Adsorption–desorption dynamics of a lattice gas with excluded distances

Each site of an infinite chain is empty (0) or holds a particle (1). There may be no pair of particles at distance 3. A configuration's weight has a factor 1/3 for each particle, 2 for each pair of particles at distance 1 and 3 for each pair of particles at distance 2. A particle leaves at rate 1, and an empty site fills at the rate new weight/old weight. Bound the generator's gap Δ in equilibrium.

All bounds are rounded outwards (lower ones down, upper ones up). The percentage width comes from the printed bounds, as does the percentage after “at least”, which is rounded down.

Minus the generator is H = Σhᵢ, where hᵢ flips site i (the dot), and is a projector times the sum g of its two rates:
context | 0 → 1 | 1 → 0 | g
000·000 | 1/3 | 1 | 4/3
000·010 010·000 | 1 | 1 | 2
000·100 001·000 | 2/3 | 1 | 5/3
000·110 011·000 | 2 | 1 | 3
001·100 | 4/3 | 1 | 7/3
010·010 | 3 | 1 | 4
Elsewhere its value is forced.
The moves connect all fillings of 4 or more sites, so only constants are invariant.

Path coupling gives Δ ≥ κ if a one-site difference between two copies always heals faster, by κ, than it spreads. It spreads to a neighbour at the difference of that neighbour's two flip rates. The worst contexts, one for each net rate:
context | healing rate | spreading rates at offsets −3,−2,−1,1,2,3 | net
001000·000001 | 4/3 | 2/3, 2, 0, 1/3, 2/3, 0 | −7/3
000000·000100 | 4/3 | 1/3, 2/3, 1/3, 0, 2, 2/3 | −8/3
001000·000101 | 4/3 | 2/3, 2, 0, 0, 2, 0 | −10/3
010001·100010 | 7/3 | 3, 0, 0, 0, 0, 3 | −11/3
001000·000100 | 4/3 | 2/3, 2, 0, 0, 2, 2/3 | −4
So it fails.

On 2 free sites (in parentheses) between fixed ones, the nonzero blocks of H are
000(00,01,10,11)000: [[2,−1,−1,0], [−3,5,0,−2], [−3,0,5,−2], [0,−3,−3,6]]/3, characteristic polynomial x(3x − 5)(9x² − 39x + 34), eigenvalues 0, (13 − √33)/6, 5/3, (13 + √33)/6
000(00,10)001 (and 1 more with this spectrum): [[1,−1], [−3,3]]/3, eigenvalues 0, 4/3
000(00,01)010 (and 5 more with this spectrum): [[1,−1], [−1,1]], eigenvalues 0, 2
000(00,01,10,11)100 (and 1 more with this spectrum): [[5,−2,−3,0], [−3,9,0,−6], [−3,0,7,−4], [0,−3,−3,6]]/3, characteristic polynomial x(3x − 8)(3x² − 19x + 24), eigenvalues 0, (19 − √73)/6, 8/3, (19 + √73)/6
000(00,01)110 (and 3 more with this spectrum): [[2,−2], [−1,1]], eigenvalues 0, 3
001(00,10)001 (and 1 more with this spectrum): [[2,−2], [−3,3]]/3, eigenvalues 0, 5/3
001(00,01)010 (and 3 more with this spectrum): [[3,−3], [−1,1]], eigenvalues 0, 4

On 3 free sites, the slowest blocks of H are
000(000,001,010,011,100,101,110,111)000: [[3,−1,−1,0,−1,0,0,0], [−3,8,0,−2,0,−3,0,0], [−3,0,7,−2,0,0,−2,0], [0,−3,−3,12,0,0,0,−6], [−3,0,0,0,8,−3,−2,0], [0,−3,0,0,−3,10,0,−4], [0,0,−3,0,−3,0,12,−6], [0,0,0,−3,0,−3,−3,9]]/3, characteristic polynomial x(3x² − 20x + 30)(27x⁵ − 441x⁴ + 2652x³ − 7298x² + 9102x − 4060), eigenvalues 0, 1.02, 1.90, (10 − √10)/3, 2.96, …
000(000,010,100,110)001 (and 1 more with this spectrum): [[2,−1,−1,0], [−3,5,0,−2], [−3,0,5,−2], [0,−3,−3,6]]/3, characteristic polynomial x(3x − 5)(9x² − 39x + 34), eigenvalues 0, (13 − √33)/6, 5/3, (13 + √33)/6
000(000,001,100,101)010 (and 1 more with this spectrum): [[4,−3,−1,0], [−3,6,0,−3], [−3,0,12,−9], [0,−3,−3,6]]/3, characteristic polynomial x(3x³ − 28x² + 76x − 60), eigenvalues 0, 1.42, 2.71, 5.20
000(000,100)011 (and 2 more with this spectrum): [[1,−1], [−3,3]]/3, eigenvalues 0, 4/3

The transfer matrix on 000, 001, 010, 011, 100, 101, 110, 111 is [[3,1,0,0,0,0,0,0], [0,0,3,2,0,0,0,0], [0,0,0,0,3,3,0,0], [0,0,0,0,0,0,3,6], [3,0,0,0,0,0,0,0], [0,0,3,0,0,0,0,0], [0,0,0,0,3,0,0,0], [0,0,0,0,0,0,3,0]]/3. From 9x⁸ − 9x⁷ − 9x⁶ + 9x⁵ − 3x⁴ − 2x³ − 4x² + 2x + 4 = 0 its top eigenvalue is 1.395, with left vector (1, 0.2389, 0.3522, 0.1142, 0.3952, 0.2524, 0.1991, 0.1637) and right (1, 1.185, 1.057, 0.8961, 0.7168, 0.7573, 0.5137, 0.3682). Unrounded, these give P(0000) = 0.29932, P(0001) = 0.11828, P(0010) = 0.07556, P(0011) = 0.04272, P(0100) = 0.07556, P(0101) = 0.07983, P(0110) = 0.01756, P(0111) = 0.02517, P(1000) = 0.11828, P(1010) = 0.07983, P(1100) = 0.04272, P(1110) = 0.02517.

Upper bounds. A test function Σₓe^(ikx)uₓ gives Δ ≤ f/S, its Dirichlet form over its variance, per site. Below, [w] is 1 where the string w occurs and 0 elsewhere. For u = [0] at k = π, f sums probability × rate × |change|² over one direction of each move that contributes: (1→0) 0.266 × 1 × 1. S is the Fourier sum of the covariances at all distances, and both come from unrounded values. The best few distinct bounds from each length of string, with k the best multiple of π/2 or π/3 for each u:
u | mean | covariance at distance 0, 1, … | k | S | f | Δ ≤
[0] | 0.734 | 0.195, −0.00287, 0.0342 | π | 0.612 | 0.266 | 0.435
[00] | 0.536 | 0.249, 0.130, 0.0121 | π/3 | 0.510 | 0.552 | 1.09
[01] | 0.198 | 0.159, −0.0392, 0.0406 | π | 0.6284 | 0.3514 | 0.560
[010] | 0.155 | 0.131, −0.0241, 0.0557 | π | 0.5599 | 0.2912 | 0.521
[101] | 0.0798 | 0.0735, −0.00637, 0.0346 | π | 0.2686 | 0.2669 | 0.994
[0101] | 0.0798 | 0.0735, −0.00637, 0.0346, −0.00637 | π | 0.2686 | 0.2669 | 0.994
Optimizing u on 4, 5, 6, 7, 9 sites (4, 6, 9, 18, 50 parameters, 0.06 s) gives Δ ≤ 0.423, 0.420, 0.420, 0.401, 0.400 at k = π.

Lower bounds. Let εₘ be the least nonzero level of m consecutive terms with the worst fixed boundary. Terms more than 3 apart commute, so their products are ≥ 0, and ‖h‖ ≤ 4. Squaring the block and adding its translates, as Knabe did, then gives Δ ≥ (mεₘ − 3² × 4)/(m − 3), which no length below makes positive. More flexibly, a semidefinite program makes Σᵢⱼhᵢhⱼ/(m − |i − j|) − γΣhᵢ/m + Y⊗1 − 1⊗Y ≥ 0 on the block, where Y acts on the excited states of m − 1 terms, within each class of strings that they connect. Over all translates Y cancels and only distant products are missing, so H² ≥ γH and Δ ≥ γ.
m | largest matrix | εₘ ≥ | that boundary | unknowns in Y | γ | seconds
4 | 12 | 0.9839 | 000…000 | 109 | fails (≈ −0.35) | 0.08
5 | 18 | 0.9567 | 000…000 | 341 | fails (≈ −0.20) | 0.1
6 | 27 | 0.7713 | 000…010 | 974 | fails (≈ −0.078) | 0.6
7 | 45 | 0.7655 | 000…100 | 2660 | 0.342 | 7
8 | 75 | 0.7218 | 010…010 | 7198 | 0.356 | 73
9 | 125 | 0.6690 | 000…000 | – | not run | 0.1

What mattered at m = 7. Each version of that inequality is limited by a worst block state (uncertified), whose products at distance 0, 1, … add up to about the best γ, in units of its energy. With Y = 0 it has 24, 1, ≈0, 50, ≈0, 1, 24% of its energy on successive terms, whereas Y forces equal shares.
version | % of its energy in the leading contexts | products by distance | γ
Y = 0 | 001·100: 36, 010·010: 24, 000·010: 12, 010·000: 12, the rest: 16 | 2.535, 0.114, −0.276, −2.742, 0.003, 0.048, 0.164 | none
no products beyond distance 3 | 001·100: 17, 000·000: 15, 000·010: 13, 010·000: 13, the rest: 42 | 2.251, 0.159, −0.358, −2.148 | none
full | 000·000: 20, 000·010: 14, 010·000: 14, 001·100: 12, the rest: 40 | 2.130, 0.249, −0.529, −1.582, 0.015, 0.004, 0.055 | 0.342

So 0.356 ≤ Δ ≤ 0.400, a width of 11% of the upper bound. The level ε₉ exceeds Δ by at least 67%.